Quantum free energy of two oscillators with a biquadratic coupling at T = 1

With ħ and Boltzmann's constant 1, H = (p_x² + p_y²)/2 + V on the whole plane, and V = (1/2)x² + (1/2)y² + (1/2)x²y². Bound F = −T ln Z, where Z = tr e^(−H/T).

Bounds are rounded outwards (lower ones down, upper ones up), and the gaps between them come from the printed numbers.

Take a Gaussian state centred at 0 with covariances [2/3, 0; 0, 2/3] in position and [6/5, 0; 0, 6/5] in momentum. By Wick, ⟨x²y²⟩ = 4/9, ⟨x²⟩ = 2/3 and ⟨y²⟩ = 2/3, so ⟨H⟩ = 6/5 + 2/9 + 1/3 + 1/3 = 94/45. The covariances' product has eigenvalues (n + ½)² = 4/5, 4/5, and those Bose occupations give the entropy S = Σ[(n + 1)ln(n + 1) − n ln n] ≈ 1.6611. Any state has ⟨H⟩ − TS ≥ F (Gibbs–Bogoliubov), so F ≤ 0.4278.

Oscillator states |n,m⟩ of frequencies 4/3 and 4/3 have ⟨H⟩ = (9/32)nm + (227/192)n + (227/192)m + 427/384, whose lowest values are 1.112, 2.294, 2.294, 3.477, 3.477, 3.758. By Peierls's inequality their Boltzmann factors sum to at most Z, so all those with n, m ≤ 17 together give F ≤ 0.4178.

From below, V = (1/2)x² + (1/2)y² + P with P = (1/2)(xy)² ≥ 0. Dropping P lowers every level, and leaves a harmonic well with floor 0 and ω² = 1, 1. The floor plus Σ T ln(2 sinh(ω/2T)), about 0.0413 + 0.0413, gives F ≥ 0.0826.

Golden–Thompson, tr e^(A+B) ≤ tr e^A e^B, puts F above its classical value: Z ≤ (T/2π) ∫e^(−V/T). The first factor is 0.15915, and interval arithmetic puts the integral at most 4.962, so F ≥ 0.2360.

Jensen's inequality for paths about their centroid (Feynman–Hibbs) smears V with variance 1/(12T) = 1/12 into (1/2)x²y² + (13/24)x² + (13/24)y² + 25/288. The same formula then bounds Z from below, with an integral of at least 4.2924, so F ≤ 0.3811.

Now keep P, and let Π project on the harmonic well's states of few quanta. The levels of ΠHΠ bound F from above. Replacing P by the smaller PΠ(ΠPΠ)⁻¹ΠP (Bazley–Fox) bounds it from below, and changes only finitely many harmonic levels, so the rest sum exactly. Gaps are relative to the estimated mean energy above V's minimum, Δ ≈ 2.09.
quanta | states | F ≥ | F ≤ | gap/Δ | time
1 | 3 | 0.231 | 0.673 | 21% | <0.01 s
2 | 6 | 0.291 | 0.530 | 11% | <0.01 s
4 | 15 | 0.350 | 0.421 | 3.4% | <0.01 s
6 | 28 | 0.369 | 0.390 | 1.0% | <0.01 s
8 | 45 | 0.3753 | 0.3812 | 0.28% | 0.01 s
12 | 91 | 0.37733 | 0.37788 | 0.026% | 0.03 s
16 | 153 | 0.377506 | 0.377564 | 0.0028% | 0.06 s
22 | 276 | 0.3775249 | 0.3775275 | 0.00012% | 0.2 s
30 | 496 | 0.3775249 | 0.3775259 | 4.8×10⁻⁵% | 0.7 s
With 15 states the first levels lie in [1.097, 1.099], [2.25, 2.28], [2.25, 2.28], [3.27, 3.31], [3.50, 3.54], [3.69, 3.76].

These are the bounds on F over a range of temperatures, with each simple method's parameters chosen anew.
T | harmonic: F ≥ | classical: F ≥ | 496 states | Gaussian: F ≤ | Peierls: F ≤ | Hibbs: F ≤
2 | −2.732 | −2.076 | [−1.982, −1.981] | −1.799 | −1.834 | −1.980
1 | 0.082 | 0.236 | [0.377, 0.378] | 0.428 | 0.418 | 0.382
1/2 | 0.854 | 0.768 | [0.997, 0.998] | 1.011 | 1.010 | 1.012
1/4 | 0.990 | 0.715 | [1.093, 1.094] | 1.102 | 1.101 | 1.169